Lowest level of a quantum-well structure with 100 meV barriers

In this cross-section the outer rectangles reach to infinity. The inner columns are 3 and 4 nm wide, and the inner rows, from the top, 5 and 4 nm high.

  1   [2]   3    4
 [5]  [6]  [7]  [8]
  9  [10] [11]  12
 13  [14]  15   16

Brackets mark the well material, with V = 0 and effective mass m = 0.06. Elsewhere V = 100 meV and m = 0.067. Bound the lowest level E of −∇·c∇ + V in the plane, where c = (38.1/m) meV·nm², and its binding energy below the continuum of the quantum wells. Then bound the probabilities of some well-occupied rectangles.

Bounds, including those on the binding energy and probabilities, are rounded outwards (lower ones down, upper ones up). Gaps, binding energies and the probabilities' ranges come from the printed bounds.

In meV and nm, c = 635.0 in the well and 568.7 outside. Motion along any one column or row costs at least that line's one-dimensional lowest level ε.

line | well widths | ε ≥
column 1, 5, 9, 13 | 5 nm | 53.3
column 2, 6, 10, 14 | unbounded | 0
column 3, 7, 11, 15 | 9 nm | 29.5
column 4, 8, 12, 16 | 5 nm | 53.3
row 1, 2, 3, 4 | 3 nm | 73.9
row 5, 6, 7, 8 | unbounded | 0
row 9, 10, 11, 12 | 7 nm | 39
row 13, 14, 15, 16 | 3 nm | 73.9

The outermost lines put the continuum's edge between 53.3366 and 53.3367. With ε as the potential along the other axis, and the smaller c throughout, the adiabatic bound is E ≥ 38.1 by columns and 36.8 by rows. Hard walls around a 7×9 nm rectangle give E ≤ 635.0×130π²/3969 ≤ 205.3, too high to show binding.

Hersch's method gives each shared border its own number p, and adds p∫ψ² over that border to the energy on one side and −p∫ψ² on the other, which changes nothing in total. Each rectangle then separates into intervals with these Robin coefficients at their ends (c∂ψ/∂n + pψ = 0), and E is at least the lowest rectangle's level. The table gives each interval's two coefficients and its ground state, with rounded constants and coordinates measured within the rectangle, and adds up the exact levels, each rounded down.

rectangle | x ends: ground state | y ends: ground state | level ≥
1 | (open, −95): exp(0.167x) | (−153, open): exp(−0.269y) | 100 − 15.9 − 41.2 = 42.9
2 | (95, 95): cos(0.304x − 0.46) | (−100, open): exp(−0.157y) | 58.8 − 15.8 = 43.0
3 | (−95, 53): cosh(0.194(4−x) + 0.52) | (−142, open): exp(−0.250y) | 100 − 21.4 − 35.5 = 43.1
4 | (−53, open): exp(−0.0932x) | (−172, open): exp(−0.302y) | 100 − 5.0 − 52.1 = 42.9
5 | (open, −60): exp(0.0945x) | (139, 153): cos(0.277y − 0.67) | −5.7 + 48.7 = 43.0
6 | (60, 3): cos(0.174x − 0.50) | (35, 100): cos(0.193y − 0.28) | 19.3 + 23.5 = 42.8
7 | (−3, 70): cos(0.150x + 0.031) | (34, 142): cos(0.212y − 0.25) | 14.3 + 28.5 = 42.8
8 | (−70, open): exp(−0.110x) | (136, 172): cos(0.283y − 0.65) | −7.8 + 50.7 = 42.9
9 | (open, −106): exp(0.186x) | (104, −139): cosh(0.255y + 0.90) | 100 − 19.8 − 37.1 = 43.1
10 | (106, −1): cos(0.217x − 0.66) | (126, −35): cos(0.144y − 0.94) | 29.7 + 13.2 = 42.9
11 | (1, 119): cos(0.194x − 0.0081) | (168, −34): sin(0.173y + 0.58) | 23.9 + 18.9 = 42.8
12 | (−119, open): exp(−0.209x) | (142, −136): sinh(0.237y + 1.8) | 100 − 25.0 − 32.1 = 42.9
13 | (open, −147): exp(0.259x) | (open, −104): exp(0.183y) | 100 − 38.1 − 19.1 = 42.8
14 | (147, 80): cos(0.328x − 0.62) | (open, −126): exp(0.198y) | 68.1 − 25.1 = 43.0
15 | (−80, 111): sinh(0.114(4−x) + 0.67) | (open, −168): exp(0.295y) | 100 − 7.4 − 49.7 = 42.9
16 | (−111, open): exp(−0.195x) | (open, −142): exp(0.250y) | 100 − 21.7 − 35.5 = 42.8

Hence E ≥ 42.8, set by rectangles 6, 7, 11, 13 and 16. Subdividing tightens this. Each row below uses the optimal p on its grid for the lower bound, and Rayleigh–Ritz with piecewise biquadratic functions for the upper one. Those end in exponential tails.

parts per inner side | per open side | numbers p | lower | upper | gap/binding | time
1 | 1 | 24 | 42.99 | 44.80 | 19% | 6 ms
2 | 2 | 112 | 43.52 | 43.89 | 3.8% | 20 ms
4 | 4 | 480 | 43.643 | 43.692 | 0.51% | 40 ms
8 | 8 | 1984 | 43.670 | 43.681 | 0.11% | 0.2 s
16 | 17 | 8580 | 43.6776 | 43.6803 | 0.028% | 0.9 s

It binds by 9.6563 to 9.6591 meV (the table divides by the first), where the adiabatic bound allows 15.3 and the certificate 10.6.

Add a potential ±v where the ground state has probability P. As a trial state it gives E(±v) ≤ E ± vP, so with E ≤ 43.6803, Hersch's lower bounds on E(+v) and E(−v) confine P.

place | v | E(+v) ≥ | E(−v) ≥ | proved range of P | best trial state
5 | 1 | 43.8284 | 43.5056 | 14.8% to 17.5% | 16.1%
7 | 2 | 43.9709 | 43.3624 | 14.5% to 15.9% | 15.2%
6 | 2 | 43.9193 | 43.4162 | 11.9% to 13.3% | 12.6%
8 | 1 | 43.7885 | 43.5464 | 10.8% to 13.4% | 12.1%
the barrier | 2 | 44.1077 | 43.2250 | 21.3% to 22.8% | 22.1%